What an optimal T2′ certificate looks like

Example 1: methyloxirane with its C3–H10 bond stretched to 1.20 Å, in 3-21G

Methyloxirane (C₃H₆O, SMILES CC1CO1, with its heavy atoms numbered from the left), with its C3–H10 bond stretched from 1.08 to 1.20 Å. Its nuclei are fixed at these points, in Å:
C1 0.14 0.108 −1.507
C2 −0.479 −0.092 −0.147
C3 0.03 0.608 1.034
O 0.271 −0.754 0.829
H5 0.017 −0.788 −2.11
H6 1.202 0.317 −1.408
H7 −0.344 0.941 −2.013
H8 −1.534 −0.359 −0.158
H9 −0.64 0.85 1.852
H10 0.985 1.326 0.925
We keep 24 electrons in 44 localized RHF/3-21G orbitals, and freeze 8 core electrons. Filled in Hartree–Fock: 1 = σ(C1–C2), 2 = σ(C1–H5), 3 = σ(C1–H6), 4 = σ(C1–H7), 5 = σ(C2–C3), 6 = σ(C2–O), 7 = σ(C2–H8), 8 = σ(C3–O), 9 = σ(C3–H9), 10 = σ(C3–H10), 11 = sp(O), 12 = p(O). Empty: 13 = σ*(C1–C2), 14 = σ*(C1–H5), 15 = σ*(C1–H6), 16 = σ*(C1–H7), 17 = σ*(C2–C3), 18 = σ*(C2–O), 19 = σ*(C2–H8), 20 = σ*(C3–O), 21 = σ*(C3–H9), 22 = σ*(C3–H10). Outer (empty, and beyond the valence shells): 23–26 = s, px, py, pz on C1; 27–30 = s, px, py, pz on C2; 31–34 = s, px, py, pz on C3; 35–38 = s, px, py, pz on O; 39 = s on H5; 40 = s on H6; 41 = s on H7; 42 = s on H8; 43 = s on H9; 44 = s on H10.

H is the Hamiltonian in these orbitals, defined by its integrals rounded to doubles, and E₀ is its lowest singlet energy, in this finite basis and not the continuum. Energies are in millihartree, measured from the Hartree–Fock energy, rounded to −190.81238 hartree. Hartree–Fock means the solution that our iterations reach, which need not be the lowest. Bounds are proved, rounding errors included, and other numbers are only computed. The bounds are rounded outwards, and the windows between them come from the printed numbers. A solve can stop short of its optimum, usually by under 0.1 millihartree, so two solves of the same program can differ slightly.

A lower bound L comes from a semidefinite program that writes H − L as a sum of squares, plus terms that vanish at this electron number and spin. The P, Q and G conditions supply the squares O†O in which O is a sum of terms a_p a_q (P), of terms a†_p a†_q (Q), or of terms a†_p a_q and a constant (G). The T2′ condition supplies (C + u)†(C + u) + (C + v)(C + v)†, whose three-body parts cancel. Here C is a sum of cubic terms a†_p a_q a_r, and u and v are sums of single annihilators. We use the doublet part of T2′, in which C has spin ½ and is a sum of terms E_pq a_r, where E_pq = a†_p↑ a_q↑ + a†_p↓ a_q↓. The dual program minimizes the energy over one- and two-electron density matrices that give the vanishing terms a zero mean and no allowed square a negative one. No real state need have these relaxed density matrices. A square's mean is a quadratic form in its coefficients, so each condition says that this form's matrix has no negative eigenvalue. To write it, we normal-order the terms with respect to Hartree–Fock, and count distinct products of spin-orbital operators as orthonormal.

An upper bound comes from a trial state, for which we try two or more choices of orbitals and starting point, suggested by a rough solve with T2′, and keep the most promising. Apart from the bound, we compute the state's second-order perturbation correction, from a random sample of its terms if there are too many to sum. After the rough solve, each solve starts near the trial state's density matrices or from an earlier solution, so a relaxed value that hardly affects the lower bound can stay too close to the trial state's.

A selected-CI trial state of about 1.7 million determinants in localized orbitals gives E₀ ≤ −422.7, and second-order perturbation theory would lower its energy by 14.0. P, Q and G give E₀ ≥ −580.0, so the window between the bounds is 157.3 wide. Adding T2′ gives E₀ ≥ −441.1, a window of 18.4.

Where the energy is. The pair energy of two occupied orbitals is the mean of the terms of H that move an electron from each into the empty orbitals.
pair (a selection) | in the trial state | relaxed, with P, Q and G | relaxed, with T2′ too
1,1: σ(C1–C2), σ(C1–C2) | −14.7 | −21.7 | −15.3
4,4: σ(C1–H7), σ(C1–H7) | −18.1 | −23.8 | −18.7
5,5: σ(C2–C3), σ(C2–C3) | −16.8 | −23.7 | −17.5
6,6: σ(C2–O), σ(C2–O) | −18.8 | −24.4 | −19.4
7,7: σ(C2–H8), σ(C2–H8) | −18.7 | −25.9 | −19.4
8,8: σ(C3–O), σ(C3–O) | −18.9 | −24.2 | −19.4
9,9: σ(C3–H9), σ(C3–H9) | −18.4 | −25.2 | −19.1
10,10: σ(C3–H10), σ(C3–H10) | −20.7 | −27.1 | −21.3

Where the slack is. The certificate isn't unique, since a conserved quantity such as N̂ times an annihilator can be moved between C and u and v. We move all of those out of C, which makes its coefficients traceless. A block's weight is the sum of its squared coefficients, its rank counts its orthogonal squares that weigh over 1 millihartree, and its slack is the mean of its squares in the trial state. The slacks add up to the window, apart from rounding. A spin multiplet of squares counts once in the rank, and in full in the weight. With T2′, the ranks can depend on how many squares our solver starts with, and need not be what the optimum requires. With P, Q and G alone:
block | rank | weight | slack
singlet P | 493 | 28000 | 14.30
triplet P | 367 | 61000 | 15.42
singlet Q | 38 | 3200 | 9.73
triplet Q | 5 | 490 | 1.12
singlet G | 380 | 61000 | 90.35
triplet G | 214 | 29000 | 26.31
With T2′:
block | rank | weight | slack
singlet P | 140 | 9900 | 0.25
triplet P | 108 | 6900 | 0.02
singlet Q | 5 | 460 | 0.10
triplet Q | 0 | under 1 | 0.00
singlet G | 27 | 4100 | 2.28
triplet G | 11 | 230 | 0.00
T2′ | 46 | 80000 | 15.68

Dressed annihilators. The Hartree–Fock state is annihilated by a_s if s is empty and by a†_s if s is filled. So call a_s the leading term of s, in u if s is empty and in v if it is filled. Let Z be the Gram matrix of the T2′ squares' coefficients, shared equally between the two spins, and let W be its block on the leading terms. Column s of Z W⁻¹ defines a square τ_s with the coefficient 1 on the leading term of s and 0 on the other leading terms. With no repulsion, W could be f − μ on the empty orbitals and μ − f on the filled ones, for the Fock matrix f and a Fermi level μ. The table compares them, for the valence orbitals and one outer orbital of each type. It then gives, in thousandths, the trial state's mean of the leading term's square alone (n_s or 1 − n_s, for one spin), its mean of τ_s, and the mean of τ_s at the relaxed density matrices of P, Q and G, where a negative value is a violation. We start the solver with each W_ss near |f_ss − μ|. We stop it once the bound has settled, so a W_ss that hardly affects the bound can still be well off its optimal value.
orbital (a selection) | f_ss | W_ss | leading term alone | τ_s | τ_s, relaxed
1 σ(C1–C2) | −746 | 494 | 14.2 | 0.84 | −12.1
2 σ(C1–H5) | −661 | 451 | 13.0 | 0.55 | −6.9
3 σ(C1–H6) | −660 | 448 | 13.0 | 0.57 | −7.3
4 σ(C1–H7) | −665 | 455 | 13.1 | 0.57 | −7.2
5 σ(C2–C3) | −694 | 451 | 18.1 | 0.92 | −10.6
6 σ(C2–O) | −863 | 594 | 17.6 | 0.78 | −7.0
7 σ(C2–H8) | −700 | 472 | 13.2 | 0.67 | −8.1
8 σ(C3–O) | −879 | 610 | 17.7 | 0.73 | −6.7
9 σ(C3–H9) | −706 | 482 | 12.9 | 0.59 | −7.4
10 σ(C3–H10) | −649 | 434 | 16.2 | 0.65 | −8.3
11 sp(O) | −853 | 546 | 7.3 | 0.54 | −2.9
12 p(O) | −505 | 228 | 9.6 | 0.99 | 2.7
13 σ*(C1–C2) | 639 | 418 | 12.4 | 0.69 | −8.9
14 σ*(C1–H5) | 641 | 446 | 10.2 | 0.36 | −3.0
15 σ*(C1–H6) | 644 | 446 | 10.2 | 0.37 | −2.9
16 σ*(C1–H7) | 634 | 440 | 10.3 | 0.38 | −2.9
17 σ*(C2–C3) | 548 | 336 | 16.3 | 0.81 | −9.5
18 σ*(C2–O) | 559 | 321 | 17.4 | 0.85 | −9.8
19 σ*(C2–H8) | 643 | 441 | 10.8 | 0.47 | −4.9
20 σ*(C3–O) | 541 | 307 | 17.4 | 0.77 | −8.8
21 σ*(C3–H9) | 639 | 442 | 10.5 | 0.43 | −4.7
22 σ*(C3–H10) | 523 | 334 | 14.5 | 0.57 | −6.1
23 outer s(C1) | 2052 | 1800 | 0.5 | 0.06 | −0.2
24 outer px(C1) | 1025 | 841 | 1.6 | 0.16 | −0.6
35 outer s(O) | 3280 | 2928 | 2.2 | 0.10 | −0.5
36 outer px(O) | 1958 | 1648 | 4.2 | 0.16 | −0.9
39 outer s(H5) | 1038 | 845 | 1.2 | 0.08 | 0.0

Off the diagonal:
orbitals (a selection) | f_st | W_st
6,8 (occupied) | −259 | 228
8,11 (occupied) | −251 | 218
6,11 (occupied) | −244 | 210
5,8 (occupied) | −188 | 166
19,42 (empty) | 410 | 350
15,40 (empty) | 407 | 350
21,43 (empty) | 404 | 345
22,44 (empty) | 346 | 292

Double excitations. If the state has the amplitude t on the excitation i↑ j↓ → a↑ b↓, then to first order τ_a needs the term −t E_bj a_i and τ_i the term t E_jb a_a, in order to vanish on it. First-order perturbation theory with the diagonal of f gives t = −(ai|bj)/Δ, where Δ = f_aa + f_bb − f_ii − f_jj. The trial state's counterpart is ⟨a†_a↑ a†_b↓ a_j↓ a_i↑⟩.
i,j → a,b (a selection) | (ai|bj) | Δ | first-order t | trial state | coefficient in τ_a | in τ_i
1,1 → 13,13: σ(C1–C2), σ(C1–C2) → σ*(C1–C2), σ*(C1–C2) | 154 | 2770 | −0.056 | −0.071 | 0.071 | −0.064
1,5 → 13,17: σ(C1–C2), σ(C2–C3) → σ*(C1–C2), σ*(C2–C3) | −44 | 2627 | 0.017 | 0.018 | −0.019 | 0.017
2,2 → 39,39: σ(C1–H5), σ(C1–H5) → outer s(H5), outer s(H5) | 83 | 3398 | −0.024 | −0.027 | 0.026 | −0.020
3,3 → 15,15: σ(C1–H6), σ(C1–H6) → σ*(C1–H6), σ*(C1–H6) | 157 | 2608 | −0.060 | −0.081 | 0.079 | −0.066
3,3 → 40,40: σ(C1–H6), σ(C1–H6) → outer s(H6), outer s(H6) | 82 | 3414 | −0.024 | −0.026 | 0.026 | −0.020
4,4 → 16,16: σ(C1–H7), σ(C1–H7) → σ*(C1–H7), σ*(C1–H7) | 157 | 2598 | −0.060 | −0.082 | 0.079 | −0.066
4,4 → 41,41: σ(C1–H7), σ(C1–H7) → outer s(H7), outer s(H7) | 83 | 3392 | −0.024 | −0.027 | 0.026 | −0.020
5,5 → 17,17: σ(C2–C3), σ(C2–C3) → σ*(C2–C3), σ*(C2–C3) | 154 | 2484 | −0.062 | −0.082 | 0.084 | −0.076
5,6 → 17,18: σ(C2–C3), σ(C2–O) → σ*(C2–C3), σ*(C2–O) | 54 | 2664 | −0.020 | −0.025 | 0.027 | −0.025
5,8 → 17,20: σ(C2–C3), σ(C3–O) → σ*(C2–C3), σ*(C3–O) | −53 | 2662 | 0.020 | 0.025 | −0.028 | 0.025
5,10 → 17,22: σ(C2–C3), σ(C3–H10) → σ*(C2–C3), σ*(C3–H10) | −42 | 2414 | 0.017 | 0.018 | −0.020 | 0.018
6,6 → 18,18: σ(C2–O), σ(C2–O) → σ*(C2–O), σ*(C2–O) | 178 | 2844 | −0.063 | −0.080 | 0.078 | −0.079
6,8 → 18,20: σ(C2–O), σ(C3–O) → σ*(C2–O), σ*(C3–O) | 80 | 2842 | −0.028 | −0.029 | 0.030 | −0.031
7,7 → 19,19: σ(C2–H8), σ(C2–H8) → σ*(C2–H8), σ*(C2–H8) | 159 | 2686 | −0.059 | −0.080 | 0.073 | −0.068
7,7 → 42,42: σ(C2–H8), σ(C2–H8) → outer s(H8), outer s(H8) | 82 | 3426 | −0.024 | −0.026 | 0.024 | −0.021
8,8 → 20,20: σ(C3–O), σ(C3–O) → σ*(C3–O), σ*(C3–O) | 179 | 2840 | −0.063 | −0.080 | 0.078 | −0.080
9,9 → 21,21: σ(C3–H9), σ(C3–H9) → σ*(C3–H9), σ*(C3–H9) | 158 | 2690 | −0.059 | −0.079 | 0.072 | −0.067
9,9 → 43,43: σ(C3–H9), σ(C3–H9) → outer s(H9), outer s(H9) | 82 | 3412 | −0.024 | −0.026 | 0.025 | −0.021
10,10 → 22,22: σ(C3–H10), σ(C3–H10) → σ*(C3–H10), σ*(C3–H10) | 160 | 2344 | −0.068 | −0.096 | 0.086 | −0.084
10,10 → 44,44: σ(C3–H10), σ(C3–H10) → outer s(H10), outer s(H10) | 79 | 3366 | −0.023 | −0.025 | 0.024 | −0.019
11,11 → 18,18: sp(O), sp(O) → σ*(C2–O), σ*(C2–O) | 48 | 2824 | −0.017 | −0.019 | 0.022 | −0.028
11,11 → 20,20: sp(O), sp(O) → σ*(C3–O), σ*(C3–O) | 49 | 2788 | −0.018 | −0.020 | 0.023 | −0.029
12,12 → 36,36: p(O), p(O) → outer px(O), outer px(O) | 119 | 4926 | −0.024 | −0.027 | 0.027 | −0.012

Other terms. These are the largest coefficients of E_pq a_r in some of the τ_s. Before each we give the integral (sr|pq), to which its product with a†_s contributes.

τ_18, led by σ*(C2–O):
p,q,r | (sr|pq) | coefficient
11,11,6: sp(O), sp(O), σ(C2–O) | −187 | −0.12
11,11,11: sp(O), sp(O), sp(O) | 48 | 0.11
12,12,6: p(O), p(O), σ(C2–O) | −170 | −0.11
6,6,18: σ(C2–O), σ(C2–O), σ*(C2–O) | 668 | 0.10
35,35,6: outer s(O), outer s(O), σ(C2–O) | −155 | −0.09
36,36,6: outer px(O), outer px(O), σ(C2–O) | −169 | −0.09
37,37,6: outer py(O), outer py(O), σ(C2–O) | −160 | −0.09
38,38,6: outer pz(O), outer pz(O), σ(C2–O) | −169 | −0.09

τ_22, led by σ*(C3–H10):
p,q,r | (sr|pq) | coefficient
10,10,22: σ(C3–H10), σ(C3–H10), σ*(C3–H10) | 614 | 0.13
44,44,22: outer s(H10), outer s(H10), σ*(C3–H10) | 514 | 0.10
44,44,10: outer s(H10), outer s(H10), σ(C3–H10) | −126 | −0.09
32,22,22: outer px(C3), σ*(C3–H10), σ*(C3–H10) | −53 | −0.09
22,10,10: σ*(C3–H10), σ(C3–H10), σ(C3–H10) | 160 | 0.09
22,22,22: σ*(C3–H10), σ*(C3–H10), σ*(C3–H10) | 623 | 0.09
31,22,22: outer s(C3), σ*(C3–H10), σ*(C3–H10) | −35 | −0.06
22,10,44: σ*(C3–H10), σ(C3–H10), outer s(H10) | −42 | 0.06

How the squares rebuild H. The term a†_s↑ a†_p↓ a_q↓ a_r↑ has the coefficient (sr|pq) in H. The T2′ squares supply it through products of a cubic term with a single operator from u or v, which can carry any of the four indices, and through products of two cubic terms. Up to rounding, the parts in each row add up to the integral.
integral (a selection) | value | single s | single r | single p | single q | two cubic terms | P | Q and G
(3,40|15,40) | −79 | −16 | −25 | 1 | −27 | 4 | −15 | −1
(4,41|16,41) | −79 | −16 | −25 | 1 | −27 | 4 | −15 | −1
(8,20|8,20) | 179 | 43 | 26 | 43 | 26 | 10 | 2 | 30
(10,22|10,22) | 160 | 36 | 31 | 36 | 31 | −4 | 15 | 14
(11,12|11,12) | 118 | 17 | 10 | 17 | 10 | 0 | 0 | 65
(11,12|35,36) | 83 | 28 | 18 | 9 | 18 | 9 | 0 | 0
(11,12|35,38) | −50 | −16 | −11 | −5 | −11 | −5 | 0 | 0
(35,36|35,36) | 97 | 9 | 17 | 9 | 17 | 22 | 24 | 0
(35,38|35,38) | 92 | 0 | 19 | 0 | 19 | 18 | 35 | 1

Example 2: methyloxirane, in the valence orbitals of 6-31G

The definitions and methods carry over from above, with every symbol now referring to this example.

Methyloxirane (C₃H₆O, SMILES CC1CO1, with its heavy atoms numbered from the left). Its nuclei are fixed at these points, in Å:
C1 0.143 0.111 −1.507
C2 −0.476 −0.09 −0.148
C3 0.033 0.611 1.033
O 0.274 −0.752 0.829
H5 0.019 −0.786 −2.11
H6 1.205 0.319 −1.409
H7 −0.341 0.943 −2.013
H8 −1.531 −0.357 −0.158
H9 −0.637 0.852 1.851
H10 0.896 1.259 0.935
We keep 24 electrons in 22 localized RHF/6-31G valence orbitals, freeze 8 core electrons and leave out everything beyond the span of the intrinsic atomic orbitals (built on a minimal ANO-RCC basis). Filled in Hartree–Fock: 1 = σ(C1–C2), 2 = σ(C1–H5), 3 = σ(C1–H6), 4 = σ(C1–H7), 5 = σ(C2–C3), 6 = σ(C2–O), 7 = σ(C2–H8), 8 = σ(C3–O), 9 = σ(C3–H9), 10 = σ(C3–H10), 11 = sp(O), 12 = p(O). Empty: 13 = σ*(C1–C2), 14 = σ*(C1–H5), 15 = σ*(C1–H6), 16 = σ*(C1–H7), 17 = σ*(C2–C3), 18 = σ*(C2–O), 19 = σ*(C2–H8), 20 = σ*(C3–O), 21 = σ*(C3–H9), 22 = σ*(C3–H10).

Energies are in millihartree, measured from the Hartree–Fock energy, rounded to −191.80702 hartree.

A selected-CI trial state of about 500,000 determinants in localized orbitals gives E₀ ≤ −246.9, and second-order perturbation theory would lower its energy by 1.1. P, Q and G give E₀ ≥ −336.9, so the window between the bounds is 90.0 wide. Adding T2′ gives E₀ ≥ −250.2, a window of 3.3.

Where the energy is.
pair (a selection) | in the trial state | relaxed, with P, Q and G | relaxed, with T2′ too
1,1: σ(C1–C2), σ(C1–C2) | −13.4 | −18.6 | −13.6
3,3: σ(C1–H6), σ(C1–H6) | −14.8 | −18.5 | −14.9
4,4: σ(C1–H7), σ(C1–H7) | −14.8 | −18.5 | −14.9
5,5: σ(C2–C3), σ(C2–C3) | −14.9 | −19.0 | −15.1
5,8: σ(C2–C3), σ(C3–O) | −4.9 | −7.2 | −5.0
6,6: σ(C2–O), σ(C2–O) | −17.3 | −19.5 | −17.4
6,8: σ(C2–O), σ(C3–O) | −10.3 | −13.1 | −10.5
7,7: σ(C2–H8), σ(C2–H8) | −15.1 | −19.6 | −15.2
8,8: σ(C3–O), σ(C3–O) | −17.4 | −19.3 | −17.6
10,10: σ(C3–H10), σ(C3–H10) | −14.9 | −19.2 | −15.0

Where the slack is. With P, Q and G alone:
block | rank | weight | slack
singlet P | 33 | 1100 | 2.83
triplet P | 8 | 1300 | 2.15
singlet Q | 64 | 5200 | 8.46
triplet Q | 30 | 5900 | 7.96
singlet G | 122 | 23000 | 53.87
triplet G | 67 | 7800 | 14.63
With T2′:
block | rank | weight | slack
singlet P | 11 | 900 | 0.07
triplet P | 0 | under 1 | 0.00
singlet Q | 15 | 2600 | 0.08
triplet Q | 4 | 390 | 0.01
singlet G | 11 | 2000 | 0.58
triplet G | 5 | 87 | 0.00
T2′ | 22 | 23000 | 2.53

Dressed annihilators.
orbital | f_ss | W_ss | leading term alone | τ_s | τ_s, relaxed
1 σ(C1–C2) | −747 | 465 | 12.1 | 0.21 | −9.1
2 σ(C1–H5) | −661 | 439 | 11.1 | 0.10 | −4.5
3 σ(C1–H6) | −662 | 435 | 11.1 | 0.10 | −4.4
4 σ(C1–H7) | −667 | 445 | 11.1 | 0.11 | −4.7
5 σ(C2–C3) | −693 | 423 | 16.4 | 0.23 | −8.3
6 σ(C2–O) | −863 | 567 | 16.3 | 0.18 | −4.4
7 σ(C2–H8) | −702 | 453 | 11.4 | 0.13 | −5.7
8 σ(C3–O) | −884 | 589 | 16.3 | 0.17 | −3.8
9 σ(C3–H9) | −702 | 461 | 11.1 | 0.11 | −5.0
10 σ(C3–H10) | −703 | 457 | 11.0 | 0.12 | −5.1
11 sp(O) | −858 | 561 | 3.3 | 0.10 | −0.9
12 p(O) | −509 | 215 | 3.2 | 0.17 | −1.8
13 σ*(C1–C2) | 626 | 436 | 12.7 | 0.20 | −8.3
14 σ*(C1–H5) | 635 | 489 | 11.0 | 0.09 | −3.8
15 σ*(C1–H6) | 639 | 489 | 10.9 | 0.09 | −3.6
16 σ*(C1–H7) | 630 | 483 | 11.1 | 0.10 | −3.6
17 σ*(C2–C3) | 536 | 355 | 17.6 | 0.25 | −8.1
18 σ*(C2–O) | 538 | 335 | 18.4 | 0.26 | −7.6
19 σ*(C2–H8) | 638 | 482 | 11.6 | 0.13 | −5.7
20 σ*(C3–O) | 518 | 318 | 18.6 | 0.24 | −6.2
21 σ*(C3–H9) | 635 | 488 | 11.3 | 0.12 | −5.4
22 σ*(C3–H10) | 636 | 485 | 11.2 | 0.12 | −5.4

Off the diagonal:
orbitals (a selection) | f_st | W_st
6,8 (occupied) | −258 | 233
8,11 (occupied) | −250 | 227
6,11 (occupied) | −240 | 214
5,8 (occupied) | −191 | 170
17,20 (empty) | −105 | −87
17,18 (empty) | 98 | 83
19,21 (empty) | −65 | −57
13,22 (empty) | 57 | 49

Double excitations.
i,j → a,b (a selection) | (ai|bj) | Δ | first-order t | trial state | coefficient in τ_a | in τ_i
1,1 → 13,13: σ(C1–C2), σ(C1–C2) → σ*(C1–C2), σ*(C1–C2) | 153 | 2746 | −0.056 | −0.079 | 0.069 | −0.075
1,5 → 13,17: σ(C1–C2), σ(C2–C3) → σ*(C1–C2), σ*(C2–C3) | −44 | 2602 | 0.017 | 0.020 | −0.018 | 0.020
2,2 → 14,14: σ(C1–H5), σ(C1–H5) → σ*(C1–H5), σ*(C1–H5) | 158 | 2592 | −0.061 | −0.090 | 0.077 | −0.072
2,3 → 14,15: σ(C1–H5), σ(C1–H6) → σ*(C1–H5), σ*(C1–H6) | 41 | 2597 | −0.016 | −0.018 | 0.015 | −0.014
4,4 → 16,16: σ(C1–H7), σ(C1–H7) → σ*(C1–H7), σ*(C1–H7) | 157 | 2594 | −0.061 | −0.090 | 0.078 | −0.071
5,5 → 17,17: σ(C2–C3), σ(C2–C3) → σ*(C2–C3), σ*(C2–C3) | 154 | 2458 | −0.063 | −0.090 | 0.084 | −0.086
5,6 → 17,18: σ(C2–C3), σ(C2–O) → σ*(C2–C3), σ*(C2–O) | 54 | 2630 | −0.021 | −0.028 | 0.028 | −0.028
5,7 → 17,19: σ(C2–C3), σ(C2–H8) → σ*(C2–C3), σ*(C2–H8) | 43 | 2569 | −0.017 | −0.019 | 0.018 | −0.019
5,8 → 17,20: σ(C2–C3), σ(C3–O) → σ*(C2–C3), σ*(C3–O) | −53 | 2631 | 0.020 | 0.029 | −0.028 | 0.028
5,9 → 17,21: σ(C2–C3), σ(C3–H9) → σ*(C2–C3), σ*(C3–H9) | −41 | 2566 | 0.016 | 0.019 | −0.018 | 0.018
5,10 → 17,22: σ(C2–C3), σ(C3–H10) → σ*(C2–C3), σ*(C3–H10) | −41 | 2568 | 0.016 | 0.019 | −0.018 | 0.018
6,8 → 18,20: σ(C2–O), σ(C3–O) → σ*(C2–O), σ*(C3–O) | 82 | 2803 | −0.029 | −0.035 | 0.031 | −0.038
6,11 → 18,18: σ(C2–O), sp(O) → σ*(C2–O), σ*(C2–O) | −15 | 2797 | 0.005 | 0.018 | −0.019 | 0.019
8,8 → 20,20: σ(C3–O), σ(C3–O) → σ*(C3–O), σ*(C3–O) | 180 | 2804 | −0.064 | −0.091 | 0.080 | −0.092
8,11 → 20,20: σ(C3–O), sp(O) → σ*(C3–O), σ*(C3–O) | −14 | 2778 | 0.005 | 0.018 | −0.020 | 0.019
9,9 → 21,21: σ(C3–H9), σ(C3–H9) → σ*(C3–H9), σ*(C3–H9) | 159 | 2674 | −0.059 | −0.088 | 0.070 | −0.076
10,10 → 22,22: σ(C3–H10), σ(C3–H10) → σ*(C3–H10), σ*(C3–H10) | 159 | 2678 | −0.059 | −0.088 | 0.070 | −0.076
11,11 → 18,18: sp(O), sp(O) → σ*(C2–O), σ*(C2–O) | 47 | 2792 | −0.017 | −0.020 | 0.022 | −0.023
11,11 → 20,20: sp(O), sp(O) → σ*(C3–O), σ*(C3–O) | 48 | 2752 | −0.017 | −0.021 | 0.022 | −0.023

Other terms.

τ_13, led by σ*(C1–C2):
p,q,r | (sr|pq) | coefficient
16,16,1: σ*(C1–H7), σ*(C1–H7), σ(C1–C2) | 97 | 0.09
15,15,1: σ*(C1–H6), σ*(C1–H6), σ(C1–C2) | 97 | 0.09
14,14,1: σ*(C1–H5), σ*(C1–H5), σ(C1–C2) | 97 | 0.09
3,3,1: σ(C1–H6), σ(C1–H6), σ(C1–C2) | 92 | 0.09
2,2,1: σ(C1–H5), σ(C1–H5), σ(C1–C2) | 91 | 0.09
4,4,1: σ(C1–H7), σ(C1–H7), σ(C1–C2) | 91 | 0.09
1,1,13: σ(C1–C2), σ(C1–C2), σ*(C1–C2) | 634 | 0.08
18,18,1: σ*(C2–O), σ*(C2–O), σ(C1–C2) | −111 | −0.07

τ_17, led by σ*(C2–C3):
p,q,r | (sr|pq) | coefficient
10,10,5: σ(C3–H10), σ(C3–H10), σ(C2–C3) | −105 | −0.10
9,9,5: σ(C3–H9), σ(C3–H9), σ(C2–C3) | −105 | −0.10
22,22,5: σ*(C3–H10), σ*(C3–H10), σ(C2–C3) | −105 | −0.10
21,21,5: σ*(C3–H9), σ*(C3–H9), σ(C2–C3) | −105 | −0.10
7,7,5: σ(C2–H8), σ(C2–H8), σ(C2–C3) | 107 | 0.08
17,5,5: σ*(C2–C3), σ(C2–C3), σ(C2–C3) | 154 | 0.08
1,1,5: σ(C1–C2), σ(C1–C2), σ(C2–C3) | 106 | 0.08
19,19,5: σ*(C2–H8), σ*(C2–H8), σ(C2–C3) | 109 | 0.08

τ_18, led by σ*(C2–O):
p,q,r | (sr|pq) | coefficient
11,11,6: sp(O), sp(O), σ(C2–O) | −185 | −0.12
6,6,18: σ(C2–O), σ(C2–O), σ*(C2–O) | 666 | 0.12
12,12,6: p(O), p(O), σ(C2–O) | −171 | −0.12
8,8,6: σ(C3–O), σ(C3–O), σ(C2–O) | −126 | −0.10
11,11,11: sp(O), sp(O), sp(O) | 45 | 0.08
7,7,6: σ(C2–H8), σ(C2–H8), σ(C2–O) | 96 | 0.08
18,6,6: σ*(C2–O), σ(C2–O), σ(C2–O) | 179 | 0.08
20,20,6: σ*(C3–O), σ*(C3–O), σ(C2–O) | −101 | −0.08

τ_19, led by σ*(C2–H8):
p,q,r | (sr|pq) | coefficient
7,7,19: σ(C2–H8), σ(C2–H8), σ*(C2–H8) | 645 | 0.14
19,7,7: σ*(C2–H8), σ(C2–H8), σ(C2–H8) | 160 | 0.07
19,7,19: σ*(C2–H8), σ(C2–H8), σ*(C2–H8) | −4 | −0.06
19,19,7: σ*(C2–H8), σ*(C2–H8), σ(C2–H8) | −4 | −0.06
19,19,19: σ*(C2–H8), σ*(C2–H8), σ*(C2–H8) | 645 | 0.06
7,19,7: σ(C2–H8), σ*(C2–H8), σ(C2–H8) | 160 | 0.05
7,7,7: σ(C2–H8), σ(C2–H8), σ(C2–H8) | 9 | −0.04
18,18,7: σ*(C2–O), σ*(C2–O), σ(C2–H8) | 112 | 0.04

How the squares rebuild H.
integral (a selection) | value | single s | single r | single p | single q | two cubic terms | P | Q and G
(6,11|6,11) | 48 | −2 | 4 | −2 | 4 | −7 | 0 | 51
(6,11|18,11) | −39 | 1 | −10 | −7 | −8 | 2 | 0 | −17
(6,18|6,18) | 179 | 45 | 24 | 45 | 24 | −4 | 2 | 41
(8,11|20,11) | −39 | 0 | −10 | −6 | −7 | 2 | 0 | −17
(8,20|8,20) | 180 | 46 | 24 | 46 | 24 | −5 | 2 | 42
(11,12|11,12) | 117 | −5 | 1 | −5 | 1 | 0 | 0 | 125
(13,18|13,18) | 27 | 1 | 1 | 1 | 1 | −3 | 25 | 1
(18,19|18,19) | 26 | 1 | −5 | 1 | −5 | −3 | 37 | 1